A rational local energy for a cosh-type well in four-dimensional hyperbolic space

(a) A particle in four-dimensional hyperbolic space of curvature −1 has H = −∇² + V with V = (1/2) cosh²r − 8 sech⁴r (ħ²/2m = 1), where r is the distance from a fixed point. E₀ is its lowest energy. Bound E₀ by Barta's inequality, with a polynomial factor in the positive function, and by a trial state.
(b) As in (a), with V = (1/2) cosh²r − 36 sech⁴r.
(c) As in (a), with V = (1/2) cosh²r − 60 sech⁴r.

Bounds are rounded outwards (lower ones down, upper ones up). Gaps and percentages come from the rounded numbers as printed.

(a) The ground state has no node, so work among radial states. Here ∇²ψ = ψ″ + 3ψ′ coth r, with weight sinh³r. Put y = sech²r ∈ (0, 1], so that y′ = −2y tanh r, tanh²r = 1 − y and V = 1/(2y) − 8y².

If ψ > 0 and U = Hψ/ψ, the energy of any gψ is ∫ψ²(g′² + Ug²) with the same weight, so E₀ ≥ inf U.

Take ψ = φ = sech³r. Then
  ψ′/φ = −3 tanh r
  ∇²ψ/φ = −12y
  U = 1/(2y) + 12y − 8y²
  y(U − 9/2) = 1/2 − 9y/2 + 12y² − 8y³ = 8(1 − y)(y − 1/4)² ≥ 0
so E₀ ≥ 9/2 = 4.5.

Take ψ = (1 − 3y/8 + y²/4)φ with φ = sech³r. Then
  ψ′/φ = (−3 + 15y/8 − 7y²/4) tanh r
  ∇²ψ/φ = −63y/4 + 73y²/4 − 14y³
  U = (1/(2y) − 3/16 + 127y/8 − 105y²/4 + 17y³ − 2y⁴)/(1 − 3y/8 + y²/4)
  y(8 − 3y + 2y²)(U − 47/10) = 4 − 391y/10 + 1411y²/10 − 1097y³/5 + 136y⁴ − 16y⁵ = (y − 1/4)²[(y − 2/3)²(296/3 − 16y) + 8(y − 59/60)² + 127/4725] + (30/7)(y − 17/40)² ≥ 0
so E₀ ≥ 47/10 = 4.7.

Upper bound. The mean energy of any trial state is at least E₀. The state ψ = (sech r)^a has ⟨yⁿ⁺¹⟩/⟨yⁿ⟩ = (2a + 2n − 3)/(2a + 2n + 1), and kinetic energy 4a²/(2a + 1). So ⟨H⟩ = 4a²/(2a + 1) + (2a − 1)/(2(2a − 5)) − 8(2a − 1)(2a − 3)/((2a + 1)(2a + 3)), which has a minimum near a = 3.48, and a = 7/2 gives E₀ ≤ 49/8 + 3/2 − 12/5 = 209/40 < 5.23.

A more flexible state does better. Take ψ = (1 − y/2)φ with φ = sech⁴r, so that ψ′/φ = (3y − 4) tanh r. Averaging over the normalized φ², ⟨yⁿ⁺¹⟩/⟨yⁿ⟩ = (2n + 5)/(2n + 9), so ⟨1/y⟩ = 7/3, ⟨y⟩ = 5/9, ⟨y²⟩ = 35/99, ⟨y³⟩ = 35/143 and ⟨y⁴⟩ = 7/39. Then
  norm = ⟨1 − y + y²/4⟩ = 1 − 5/9 + 35/396 = 211/396
  kinetic = ⟨16 − 40y + 33y² − 9y³⟩ = 16 − 200/9 + 35/3 − 315/143 = 4172/1287
  potential = ⟨1/(2y) − 1/2 + y/8 − 8y² + 8y³ − 2y⁴⟩ = 7/6 − 1/2 + 5/72 − 280/99 + 280/143 − 14/39 = −5077/10296
and E₀ ≤ (4172/1287 − 5077/10296)/(211/396) = 28299/5486 < 5.16.

So 4.70 ≤ E₀ ≤ 5.16, a gap of 3.7% of the zero-point energy (12.6). Numerically (uncertified) E₀ ≈ 5.059. On the same scale the lower bounds 4.50 and 4.70 miss it by 4.4% and 2.8%, and the upper bounds 5.23 and 5.16 by 1.4% and 0.80%.

(b) Put y = sech²r ∈ (0, 1], so that y′ = −2y tanh r, tanh²r = 1 − y and V = 1/(2y) − 36y².

Take ψ = φ = sech⁶r. Then
  ψ′/φ = −6 tanh r
  ∇²ψ/φ = 18 − 42y
  U = 1/(2y) − 18 + 42y − 36y²
  y(U + 23/2) = 1/2 − 13y/2 + 42y² − 36y³ = (1 − y)[36(y − 1/12)² + 1/4] ≥ 0
so E₀ ≥ −23/2 = −11.5.

Take ψ = (1 + 3y/2)φ with φ = (sech r)^(11/2). Then
  ψ′/φ = (−11/2 − 45y/4) tanh r
  ∇²ψ/φ = 55/4 + 119y/8 − 765y²/8
  U = (1/(2y) − 13 − 119y/8 + 477y²/8 − 54y³)/(1 + 3y/2)
  y(2 + 3y)(U + 1343/144) = 1 − 529y/72 − 85y²/48 + 477y³/4 − 108y⁴ = (y − 1/6)²[(1 − y)(99/4 + 108y) + 203/48] + 337/1728 ≥ 0
so E₀ ≥ −1343/144 > −9.327.

Upper bound, from the last function. Averaging over the normalized φ², ⟨yⁿ⁺¹⟩/⟨yⁿ⟩ = (n + 4)/(n + 6), so ⟨1/y⟩ = 5/3, ⟨y⟩ = 2/3, ⟨y²⟩ = 10/21, ⟨y³⟩ = 5/14 and ⟨y⁴⟩ = 5/18. Then
  norm = ⟨1 + 3y + 9y²/4⟩ = 1 + 2 + 15/14 = 57/14
  kinetic = ⟨121/4 + 187y/2 + 45y²/16 − 2025y³/16⟩ = 121/4 + 187/3 + 75/56 − 10125/224 = 32741/672
  potential = ⟨1/(2y) + 3/2 + 9y/8 − 36y² − 108y³ − 81y⁴⟩ = 5/6 + 3/2 + 3/4 − 120/7 − 270/7 − 45/2 = −6311/84
and E₀ ≤ (32741/672 − 6311/84)/(57/14) = −17747/2736 < −6.486.

So −9.327 ≤ E₀ ≤ −6.486, a gap of 9.8% of the zero-point energy (29.0). Numerically (uncertified) E₀ ≈ −6.4994. On the same scale the lower bounds −11.500 and −9.327 miss it by 17% and 9.8%, and the upper by 0.046%.

(c) Put y = sech²r ∈ (0, 1], so that y′ = −2y tanh r, tanh²r = 1 − y and V = 1/(2y) − 60y².

Take ψ = φ = sech⁸r. Then
  ψ′/φ = −8 tanh r
  ∇²ψ/φ = 40 − 72y
  U = 1/(2y) − 40 + 72y − 60y²
  y(U + 117/4) = 1/2 − 43y/4 + 72y² − 60y³ = (y − 1/12)²(62 − 60y) + 5/72 ≥ 0
so E₀ ≥ −117/4 = −29.25.

Take ψ = (1 + 4y)φ with φ = sech⁷r. Then
  ψ′/φ = (−7 − 36y) tanh r
  ∇²ψ/φ = 28 + 160y − 360y²
  U = (1/(2y) − 26 − 160y + 300y² − 240y³)/(1 + 4y)
  y(1 + 4y)(U + 26) = 1/2 − 56y² + 300y³ − 240y⁴ = 240y(y − 1/8)²(1 − y) + (31/4)(y − 15/62)² + 23/496 ≥ 0
so E₀ ≥ −26.

Upper bound. The mean energy of any trial state is at least E₀. The state ψ = (sech r)^a has ⟨yⁿ⁺¹⟩/⟨yⁿ⟩ = (2a + 2n − 3)/(2a + 2n + 1), and kinetic energy 4a²/(2a + 1). So ⟨H⟩ = 4a²/(2a + 1) + (2a − 1)/(2(2a − 5)) − 60(2a − 1)(2a − 3)/((2a + 1)(2a + 3)), which has a minimum near a = 8.90, and a = 9 gives E₀ ≤ 324/19 + 17/26 − 5100/133 = −71371/3458 < −20.639.

So −26.000 ≤ E₀ ≤ −20.639, a gap of 14% of the zero-point energy (38.8). Numerically (uncertified) E₀ ≈ −20.6745. On the same scale the lower bounds −29.250 and −26.000 miss it by 22% and 14%, and the upper by 0.091%.